Delsarte–Yudin and Cohn–Woo three-point bounds for 38 particles on the sphere S³ with the Gaussian core exp(−4r²)

N = 38 classical particles lie on the unit sphere in ℝ⁴, and r is the chord between two. The energy E sums exp(−4r²) over all 703 pairs, and E₀ is its minimum.

Bounds are rounded outwards (lower ones down, upper ones up). The percentages that pairs and triples leave or close come from the printed bounds.

With t = x·y = 1 − r²/2, a pair has f(t) = exp(8t − 8). The zonal polynomials of S³ are P₁ = t, P₂ = (4t² − 1)/3, P₃ = 2t³ − t, P₄ = (16t⁴ − 12t² + 1)/5, P₅ = (16t⁵ − 16t³ + 3t)/3, P₆ = (64t⁶ − 80t⁴ + 24t² − 1)/7, P₇ = 16t⁷ − 24t⁵ + 10t³ − t, … By the addition theorem, each structure factor S_k = 1 + (1/19) Σ_pairs P_k(t) is a sum of squares. For h = Σ c_k P_k,
E = 722 c₀ − 19 h(1) + Σ_pairs (f − h) + 19 Σ_(k≥1) c_k S_k,
so E₀ ≥ 722 c₀ − 19 h(1) if h ≤ f and c₁, c₂, … ≥ 0.

Where should h touch f? The uniform moments are ⟨t^j⟩ = 0, 1/4, 0, 1/8, 0, 5/64, 0, … If S₁ to S_m vanished, a particle's 37 partners would have Σ t^j = 38⟨t^j⟩ − 1 = −1, 17/2, −1, 15/4, −1, 63/32, −1, … up to j = m. Rule m, the Gauss or Radau quadrature for these sums, puts w partners at each root t of a polynomial. As f's derivatives are nonnegative, its Hermite interpolant there is an h ≤ f. Each has c_k ≥ 0, and proves E₀ ≥ 19 Σ w f. The last column is the rule's own 1 + Σ w P_(m+1)(t), which no real configuration can make negative. All entries are calculated from the unrounded t and w.
m | polynomial | t (w) | f(t) | lower bound | S_(m+1)
1 | 37t + 1 | −1/37 (37) | 0.0002702 | 0.18 | −11
2 | (t + 1)(24t − 5) | −1 (7.21), 5/24 (29.79) | 1.125×10⁻⁷, 0.001776 | 1.00 | −12
3 | 22t² + 2t − 5 | −0.524 (17.79), 0.433 (19.21) | 5.057×10⁻⁶, 0.01075 | 3.92 | −5.5
4 | (t + 1)(30t² − 6t − 5) | −1 (2.45), −0.320 (19.66), 0.520 (14.89) | 1.125×10⁻⁷, 2.587×10⁻⁵, 0.02155 | 6.10 | −5.1
5 | 24t³ + 6t² − 10t − 1 | −0.738 (8.13), −0.097 (17.43), 0.585 (11.43) | 9.149×10⁻⁷, 0.0001549, 0.03604 | 7.882 | −1.8
6 | (t + 1)(144t³ + 6t² − 54t − 1) | −1 (0.89), −0.624 (9.78), −0.018 (15.85), 0.601 (10.47) | 1.125×10⁻⁷, 2.271×10⁻⁶, 0.0002893, 0.04117 | 8.279 | 0.66
At m = 7, 64t⁴ + 80t³ − 18t² − 30t − 1 has a root outside (−1, 1). Rule 6 has S₈ = 6.3, S₉ = −0.52, S₁₀ = −0.82, S₁₁ = 0.33, S₁₂ = 1.8. Imposing S_k ≥ 0 up to k = 22 gives 8.339.

For an explicit h of degree 6, round the nodes to −1, −0.6, −0.6, 0, 0, 0.6, 0.6 (doubled where h is tangent). Calculated unrounded and shown to 6 decimals (or to one digit where that would give 0), f's divided differences are
order 0: 1×10⁻⁷, 0.000003, 0.000003, 0.000335, 0.000335, 0.040762, 0.040762
order 1: 0.000007, 0.000022, 0.000555, 0.002684, 0.067378, 0.326098
order 2: 0.000039, 0.000887, 0.003549, 0.107824, 0.4312
order 3: 0.000849, 0.004436, 0.086896, 0.53896
order 4: 0.003587, 0.068717, 0.37672
order 5: 0.040706, 0.256669
order 6: 0.134977
h = 1×10⁻⁷ + 0.000007(t + 1) + 0.000039(t + 1)(t + 0.6) + 0.000849(t + 1)(t + 0.6)² + 0.003587(t + 1)(t + 0.6)²t + 0.040706(t + 1)(t + 0.6)²t² + 0.134977(t + 1)(t + 0.6)²t²(t − 0.6)
= 0.000335 + 0.002684t − 0.006999t² − 0.005505t³ + 0.125535t⁴ + 0.256669t⁵ + 0.134977t⁶
= 0.024823 + 0.08014 P₁ + 0.122307 P₂ + 0.125582 P₃ + 0.091955 P₄ + 0.048125 P₅ + 0.014763 P₆.
Here f − h = (t + 1)(t + 0.6)²t²(t − 0.6)² f⁽⁷⁾(ξ)/5040 ≥ 0, h(1) = 0.5077 and E₀ ≥ 8.27.

Could real particles follow rule 6? Call its shells A, B, C, D. The polynomials ℓ_a = Σ ℓ_ak P_k that are 1 on shell a and 0 on the others are −0.0059 − 0.2118 P₁ − 0.0529 P₂ − 0.8471 P₃, 0.3341 − 0.3365 P₁ + 1.1219 P₂ + 1.7926 P₃, 0.3246 − 0.4008 P₁ − 2.082 P₂ − 1.3566 P₃, 0.3472 + 0.9492 P₁ + 1.0131 P₂ + 0.4111 P₃. Sums of their products would be uniform averages, so a pair in shell c, at t, would carry 38 Σ ℓ_ak ℓ_bk P_k(t)/n_k − ℓ_a(1)δ_bc − ℓ_b(1)δ_ac triangles with the other sides a and b, where n_k = 1, 4, 9, 16 counts harmonics. The table uses the unrounded t and ℓ, and takes each triangle on one of its sides.
ab on c | Gram determinant | count
AA on A | −4 | 0.118
AB on A | −2.639 | −0.308
AC on A | −1.037 | 0.372
AD on A | −0.159 | −0.288
BB on A | −1.56 | 0.849
BC on A | −0.413 | −1.248
BD on A | −0.001 | 10.491
CC on A | −0.001 | 16.409
CD on A | −0.34 | 0.316
DD on A | −1.446 | −0.046
BB on B | −0.657 | −0.214
BC on B | 0.205 | 4.202
BD on B | 0.328 | 4.718
CC on B | 0.609 | 7.066
CD on B | 0.262 | 4.696
DD on B | −0.564 | 0.1
CC on C | 0.999 | 4.994
CD on C | 0.638 | 4.569
DD on C | 0.263 | 2.987
DD on D | 0.35 | 4.863
The count is negative for AB on A, AD on A, BC on A, DD on A and BB on B. The count is positive, although a negative determinant forbids the triangle, for AA on A, AC on A, BB on A, BD on A, CC on A, CD on A and DD on B.

For three distinct particles x, y, z let u = x·y, v = x·z, p = y·z − uv and q = (1 − u²)(1 − v²). The zonal polynomials of the azimuths about x become Q₀ = 1, Q₁ = p, Q₂ = (3p² − q)/2, Q₃ = (5p³ − 3pq)/2, Q₄ = (35p⁴ − 30p²q + 3q²)/8, Q₅ = (63p⁵ − 70p³q + 15pq²)/8, … Averaged over triples, M_k[i, j] = 36⟨u^i v^j Q_k⟩ + ⟨u^(i+j) (1 − u²)^k⟩ is positive semidefinite, by the same addition theorem, and the Gram determinant requires q ≥ p². A semidefinite program adds this up to total degree D, and interval arithmetic verifies its bound.
D | moments | nearest shells t (w) with w > 0.06, uncertified | lower bound | seconds
12 | 101 | …, −0.96 (0.4), −0.65 (8.5), −0.23 (5.2), 0.04 (12.1), 0.6 (10.2) | no gain | 2.0
14 | 146 | …, −0.24 (4.5), 0.02 (11.8), 0.19 (1), 0.6 (10), 0.69 (0.1) | 8.364 | 4.3
16 | 203 | …, −0.51 (2.6), −0.18 (6.5), 0.07 (10.2), 0.51 (0.7), 0.61 (9.4) | 8.408 | 13

The best of 1000 numerical descents has, numerically, 5 kinds of site (12 + 8 + 6 + 6 + 6), with t from −1 to 0.688. Its verified energy gives 8.408 ≤ E₀ ≤ 8.582. Pairs alone leave 2.8% of the upper bound. Triples close 0% of that at D = 12, 10.3% at D = 14 and 28.4% at D = 16, leaving 2.0%.

At D = 16 the gain over pairs (uncertified) falls to 93% without M₀, 40% without M₁, 64% without M₂, 51% without M₃, 86% without M₄ and 95% without M₅. It stays above 95% without q ≥ p². These tests don't cover the other constraints. S₁ to S₁₀ are 0, 0.0018, 0, 0.0013, 0, 0.043, 1.4, 4.4, 0.55, 0 in the relaxed optimum (where 0 means under 10⁻⁴) and 1.5×10⁻⁷, 0.0020, 0.00072, 0.013, 0.0041, 0.098, 1.8, 3.5, 0.46, 0.52 in the trial. On the trial, the certificate's slack comes from penalized triangles (51%), M₄ (12%), the S_k (11%), M₃ (7%), M₂ (7%) and smaller terms (12%).